Relaxation rate of a facilitated spin chain with a softened constraint

In equilibrium the sites of an infinite chain independently hold 0 or 1, with probabilities 1/3 and 2/3. Site i is redrawn at rate 1 if at least one of the sets {i + 1, i + 2}, {i + 1, i + 3} and {i − 1, i + 2, i + 3} holds only 1's, and at rate 1/10 otherwise. Bound the generator's gap Δ.

All bounds are rounded outwards (lower ones down, upper ones up). The percentage width comes from the printed bounds, as does the percentage after “at least”, which is rounded down.

Minus the generator is H = Σhᵢ, where hᵢ = g(1 − average over site i), and the rate g depends on the context, which is written with a dot for that site. Comparison with independent sites gives Δ ≥ 1/10.

On 2 free sites (in parentheses) between fixed ones, the nonzero blocks of H are
0(00,01,10,11)000 (and 3 more with this spectrum): [[4,−2,−2,0], [−1,3,0,−2], [−1,0,3,−2], [0,−1,−1,2]]/30, eigenvalues 0, 1/10 (×2), 1/5
0(00,01,10,11)010 (and 3 more with this spectrum): [[4,−2,−2,0], [−1,21,0,−20], [−1,0,3,−2], [0,−10,−1,11]]/30, characteristic polynomial x(10x − 1)(100x² − 120x + 17), eigenvalues 0, 1/10, (6 − √19)/10, (6 + √19)/10
0(00,01,10,11)011 (and 1 more with this spectrum): [[4,−2,−2,0], [−1,21,0,−20], [−1,0,21,−20], [0,−10,−10,20]]/30, characteristic polynomial x(10x − 7)(10x² − 15x + 2), eigenvalues 0, (15 − √145)/20, 7/10, (15 + √145)/20
0(00,01,10,11)101 (and 3 more with this spectrum): [[22,−20,−2,0], [−10,30,0,−20], [−1,0,21,−20], [0,−10,−10,20]]/30, eigenvalues 0, 1/2, 1, 8/5
1(00,01,10,11)110 (and 1 more with this spectrum): [[4,−2,−2,0], [−1,3,0,−2], [−1,0,3,−2], [0,−1,−1,2]]/3, eigenvalues 0, 1 (×2), 2

On 3 free sites, the slowest blocks of H are
0(000,001,010,011,100,101,110,111)000 (and 3 more with this spectrum): [[6,−2,−2,0,−2,0,0,0], [−1,5,0,−2,0,−2,0,0], [−1,0,5,−2,0,0,−2,0], [0,−1,−1,22,0,0,0,−20], [−1,0,0,0,5,−2,−2,0], [0,−1,0,0,−1,4,0,−2], [0,0,−1,0,−1,0,4,−2], [0,0,0,−10,0,−1,−1,12]]/30, characteristic polynomial x(10x − 1)²(5x − 1)²(250x³ − 375x² + 125x − 11), eigenvalues 0, 1/10 (×2), 0.145, 1/5 (×2), 0.283, …
0(000,001,010,011,100,101,110,111)010 (and 1 more with this spectrum): [[6,−2,−2,0,−2,0,0,0], [−1,23,0,−20,0,−2,0,0], [−1,0,5,−2,0,0,−2,0], [0,−10,−1,31,0,0,0,−20], [−1,0,0,0,5,−2,−2,0], [0,−1,0,0,−1,22,0,−20], [0,0,−1,0,−1,0,4,−2], [0,0,0,−10,0,−10,−1,21]]/30, characteristic polynomial x(10x − 1)(100x² − 120x + 17)(2500x⁴ − 6500x³ + 4625x² − 1170x + 94), eigenvalues 0, 1/10, 0.161, (6 − √19)/10, 0.264, …

Upper bounds. A test function Σₓe^(ikx)uₓ gives Δ ≤ f/S, its Dirichlet form over its variance, per site. Below, [w] is 1 where the string w occurs and 0 elsewhere. For u = [000] at k = 0, f sums probability × rate × |change|² over one direction of each move that contributes: 00(1→0)00 2/243 × 1/30 × 9; 00(1→0)01 4/243 × 1/30 × 4; 00(1→0)100 4/729 × 1/30 × 1; 00(1→0)101 8/729 × 1/3 × 1; 00(1→0)11 8/243 × 1/3 × 1; 10(1→0)00 4/243 × 1/30 × 4; 10(1→0)01 8/243 × 1/30 × 1; 1(1→0)00 4/81 × 1/30 × 1. S is the Fourier sum of the covariances at all distances, and both come from unrounded values. The best few distinct bounds from each length of string, with k the best multiple of π/2 or π/3 for each u:
u | mean | covariance at distance 0, 1, … | k | S | f | Δ ≤
[0] | 1/3 | 2/9 | 0 | 2/9 | 13/81 | 13/18
[00] | 1/9 | 8/81, 2/81 | 0 | 4/27 | 32/405 | 8/15
[10] | 2/9 | 14/81, −4/81 | π | 22/81 | 77/405 | 7/10
[000] | 1/27 | 26/729, 8/729, 2/729 | 0 | 46/729 | 89/3645 | 89/230
[100] | 2/27 | 50/729, −4/729, −4/729 | π/2 | 58/729 | 217/3645 | 217/290
[0000] | 1/81 | 80/6561, 26/6561, 8/6561, 2/6561 | 0 | 152/6561 | 64/6561 | 8/19
[00000] | 1/243 | 242/59049, 80/59049, 26/59049, 8/59049, … | 0 | 158/19683 | 0.0037968 | 0.473
[000000] | 1/729 | 0.00137, 0.000455, 80/531441, 26/531441, … | 0 | 0.002717 | 0.001448 | 0.533
Optimizing u on 2, 3, 7, 9 sites (2, 4, 64, 256 parameters, 0.5 s) gives Δ ≤ 0.531, 0.366, 0.324, 0.3216 at k = 0.

Lower bounds. Let εₘ be the least nonzero level of m consecutive terms with the worst fixed boundary. Terms more than 3 apart commute, so their products are ≥ 0, and ‖h‖ ≤ 1. Squaring the block and adding its translates, as Knabe did, then gives Δ ≥ (mεₘ − 3²)/(m − 3), which no length below makes positive. More flexibly, a semidefinite program makes Σᵢⱼhᵢhⱼ/(m − |i − j|) − γΣhᵢ/m + Y⊗1 − 1⊗Y ≥ 0 on the block, where Y acts on the excited states of m − 1 terms, within each class of strings that they connect. Over all translates Y cancels and only distant products are missing, so H² ≥ γH and Δ ≥ γ.
m | largest matrix | εₘ ≥ | that boundary | unknowns in Y | γ | seconds
4 | 16 | 1/10 | 0…000 | 448 | 0.244 | 0.2
5 | 32 | 1/10 | 0…000 | 1920 | 0.292 | 2
6 | 64 | 1/10 | 0…000 | 7936 | 0.3131 | 80
7 | 128 | 0.099999 | 0…000 | – | not run | 0.1
8 | 256 | 0.099999 | 0…000 | – | not run | 0.5

What mattered at m = 5. Each version of that inequality is limited by a worst block state (uncertified), whose products at distance 0, 1, … add up to about the best γ, in units of its energy. With Y = 0 it has ≈0, ≈0, ≈0, 33, 67% of its energy on successive terms (averaged over degenerate states), whereas Y forces equal shares.
version | % of its energy in the leading contexts | products by distance | γ
Y = 0 | 1·100: 26, 1·000: 19, 0·100: 13, 1·001: 11, the rest: 31 | 0.1000, ≈0, ≈0, ≈0, ≈0 | 0.0999
no products beyond distance 3 | 0·000: 18, 0·100: 17, 0·010: 14, 1·000: 12, the rest: 39 | 0.268, −0.028, −0.004, 0.014 | 0.250
full | 0·000: 16, 0·100: 15, 1·000: 11, 0·111: 11, the rest: 47 | 0.345, −0.087, −0.003, 0.011, 0.027 | 0.292

So 0.3131 ≤ Δ ≤ 0.3216, a width of 2.6% of the upper bound. The level ε₈ ≤ 0.100001, with ≈0, ≈0, ≈0, ≈0, ≈0, ≈0, 33, 67% of its energy on successive terms (averaged over its degenerate states), lies at least 68% below Δ: the ends put it inside the bulk gap.